Ground state of 4 logarithmic charges on the interval (−1, 1) beside 3 fixed charges

4 classical unit charges move on the interval (−1, 1), with the pair energy −ln|x − x′|. Each also has the energy U(x) = −(1/2) ln|x + 1| − (1/2) ln|x| − ln|x − 1|, from a charge 1/2 fixed at −1, a charge 1/2 fixed at 0 and a charge 1 fixed at 1. Find the lowest energy E₀, and how many charges lie on each side of 0.

Bounds, including the cost of any other n, are rounded outwards (lower ones down, upper ones up). Gaps come from the printed bounds.

With the order fixed, and the number n of charges left of 0, every term is convex, so the energy lies above its tangent plane and a stationary point is that sector's minimum. Following Stieltjes, let y = Π(x − x_i). The force on x_i from the other mobile charges is y″/(2y′), and must equal U′ = −(1/2)/(x + 1) − (1/2)/x − 1/(x − 1). So (x³ − x)y″ + (4x² + x − 1)y′ vanishes at all 4 zeros of y, and is a multiple of y. The leading power fixes the factor as 28x + λ, with λ still free.

Moving 28xy to the left leaves a tridiagonal eigenvalue problem for λ:
1 ↦ −28x
x ↦ −24x² + x − 1
x² ↦ −18x³ + 2x² − 4x
x³ ↦ −10x⁴ + 3x³ − 9x²
x⁴ ↦ 4x⁴ − 16x³
The leading minors of λ minus this matrix, by the three-term recursion, are
λ
λ² − λ − 28
λ³ − 3λ² − 122λ + 56
λ⁴ − 6λ³ − 275λ² + 584λ + 4368
λ⁵ − 10λ⁴ − 411λ³ + 2164λ² + 21552λ − 26432

The last has 5 real roots. Each gives a y with a different n, as isolating its zeros in interval arithmetic shows, so every sector is covered. Σx and E use the unrounded zeros.
λ | Σx | zeros | n | E, at least
−16.984 | −2.098 | −0.939, −0.703, −0.371, −0.085 | 4 | 7.6290
−6.279 | −1.028 | −0.921, −0.617, −0.201, 0.711 | 3 | 4.4877
1.127 | −0.287 | −0.901, −0.511, 0.343, 0.781 | 2 | 3.938457
9.885 | 0.588 | −0.856, 0.128, 0.488, 0.829 | 1 | 5.5717
22.252 | 1.825 | 0.062, 0.294, 0.601, 0.868 | 0 | 10.3282
Each sector attains its E, so 3.938457 ≤ E₀ ≤ 3.938458, with n = 2. Any other n costs at least 0.54 more. For n = 2, y ≈ x⁴ + 0.2873x³ − 0.8590x² − 0.1390x + 0.1233.

Cluster bounds, for comparison. Averaging over all subsets of m charges, E is 12/(m(m − 1)) times the mean energy of a subset in the weaker field tU, with t = (m − 1)/3. The same equation gives a subset's minimum. The last column is the gap per pair, relative to the unit coupling.
m | t | best positions | minimum | factor | lower bound | gap
2 | 1/3 | −0.84, 0.67 | 0.06995 | 6 | 0.419 | 59%
3 | 2/3 | −0.896, −0.356, 0.702 | 1.49133 | 2 | 2.982 | 16%